Ground-state bootstrap of a Kerr oscillator and one linear mode with one- and three-photon driving

Bosonic modes a and b have, with no cut-off on the number of quanta,
  H = a†²a² + (a†³ + a³) + 4b†b − 2(b† + b) + (a†b + b†a).
Bound its lowest eigenvalue E₀ on both sides.

Bounds, including derived ones, are rounded outwards (lower ones down, upper ones up). Widths and growth factors come from the printed numbers, and keep two significant digits.

Means are taken in a ground state, averaged over complex conjugation, so they are real. The equations of motion are
  [a, H] = 2a†a² + 3a†² + b
  [b, H] = a + 4b − 2
Stationarity, ⟨[O, H]⟩ = 0, gives
  O = a: 2⟨a†a²⟩ + 3⟨a²⟩ + ⟨b⟩ = 0
  O = b: ⟨a⟩ + 4⟨b⟩ − 2 = 0
  O = a²: 4⟨a†a³⟩ + 6⟨a†a²⟩ + 2⟨a²⟩ + 2⟨ab⟩ + 6⟨a⟩ = 0
  O = a†b: −2⟨a†b†a²⟩ − 3⟨a²b⟩ + ⟨a†a⟩ + 4⟨b†a⟩ − ⟨b†b⟩ − 2⟨a⟩ = 0
  O = ab: 2⟨a†a²b⟩ + 3⟨b†a²⟩ + ⟨a²⟩ + 4⟨ab⟩ + ⟨b²⟩ − 2⟨a⟩ = 0
No operator lowers the ground energy, so ⟨O†[H, O]⟩ ≥ 0:
  O = a: −2⟨a†²a²⟩ − 3⟨a³⟩ − ⟨b†a⟩ ≥ 0
  O = a†: 2⟨a†²a²⟩ + 3⟨a³⟩ + 4⟨a†a⟩ + ⟨b†a⟩ ≥ 0
  O = b: −⟨b†a⟩ − 4⟨b†b⟩ + 2⟨b⟩ ≥ 0
  O = b†: ⟨b†a⟩ + 4⟨b†b⟩ − 2⟨b⟩ + 4 ≥ 0
  O = a†a: −9⟨a³⟩ − ⟨b†a⟩ ≥ 0
  O = a†b: 2⟨a†²b†a²b⟩ + 3⟨b†a³b⟩ − ⟨a†b†a²⟩ + ⟨b†²ab⟩ + 2⟨a†ab⟩ − ⟨b†a⟩ − 4⟨b†b⟩ + 2⟨b⟩ ≥ 0

For a short certificate, H equals −6.9 + v†Gv, where the positive pivots of G's Gaussian elimination show that it is a sum of squares:
  v = (a², b, a†a, b†, a, a†, 1), G = [0.771, 0, 0, 0, 0.143, 1, −0.142; 0, 3.9696, −0.055, 0, 0.982, 0.046, −1.74; 0, −0.055, 0.229, 0.055, −0.205, 0.062, −0.998; 0, 0, 0.055, 0.0304, −0.046, 0.018, −0.26; 0.143, 0.982, −0.205, −0.046, 0.447, 0.142, 0.418; 1, 0.046, 0.062, 0.018, 0.142, 1.32, −0.48; −0.142, −1.74, −0.998, −0.26, 0.418, −0.48, 5.5496], pivots ≈ 0.77, 4.0, 0.23, 0.017, 0.017, 0.0044, 0.13
So E₀ ≥ −6.9.

By themselves, squares O†O with O above weight 2 add nothing, since their leading terms can't cancel. They count in the rows that impose both ⟨O†O⟩ ≥ 0 and ⟨O†[H, O]⟩ ≥ 0. The weights are 1 for a and 2 for b. The table has the least and greatest ⟨H⟩ that the constraints allow, for all O up to a weight, from exactly checked semidefinite duals. The width between them is relative to 0.499, the best upper bound's gain over the best coherent state, whose energy is about −4.904.

constraints | free moments | lower | upper | width | seconds
squares only | 16 | −6.073 | none | — | 0.02
both, weight 2 | 14 | −6.073 | −1.706 | 8.8 | 0.05
both, weight 3 | 33 | −5.544 | −2.353 | 6.4 | 0.1
both, weight 4 | 60 | −5.402798 | −4.297 | 2.2 | 0.7
both, weight 5 | 102 | −5.40272771 | −5.402663 | 1.3×10⁻⁴ | 5
both, weight 6 | 154 | −5.402727587 | −5.402727572 | 3.0×10⁻⁸ | 33

A trial state with 30 oscillator states a mode gives E₀ ≤ −5.402727576. With constraints left out at weight 5, each bound's distance from the opposite end of the best interval, [−5.402727587, −5.402727576], grows by the factor in brackets:

restriction | lower | upper
O above weight 2 only annihilates | −5.614 (×1.6×10⁶) | −2.494 (×45000)
O above weight 2 has at most one creation operator | −5.40329 (×4200) | −4.537 (×13000)
no O above weight 2 mixes modes | −5.4050 (×17000) | −4.057 (×21000)
⟨O†[H, O]⟩ ≥ 0 only to weight 4, stationarity kept | −5.4027298 (×17) | −5.3995 (×50)
⟨O†O⟩ only to weight 4 | −5.4027287 (×8.4) | −5.4006 (×33)

With ⟨H⟩ at most the trial state's energy, the constraints bound other means, beside uncertified values.

mean of | certified at weight 5 | an optimum with squares only
a†a | [2.62064, 2.62065] | 3.28
b†b | [0.80466, 0.80467] | 0.65
a†²a² | [8.05821, 8.05822] | 8.61
a† + a | [−3.16774, −3.16772] | −1.62
a†² + a² | [5.41665, 5.41666] | 2.44
a†b + b†a | [−2.86587, −2.86586] | −2.40
a†b† + ab | [−2.87228, −2.87227] | −1.40
a†b†ab | [2.15306, 2.15307] | not fixed

The best coherent state, rounded to a = −1.7 and b = 0.9, gives E₀ ≤ −4.893. The ratio ⟨a†²a²⟩/⟨a†a⟩² is in [1.1733, 1.1734], so the quanta are bunched. The variance of i(a† − a) is in [0.8246, 0.8247], below the vacuum's 1. The covariance of a†a and b†b is positive, in [0.04430, 0.04435].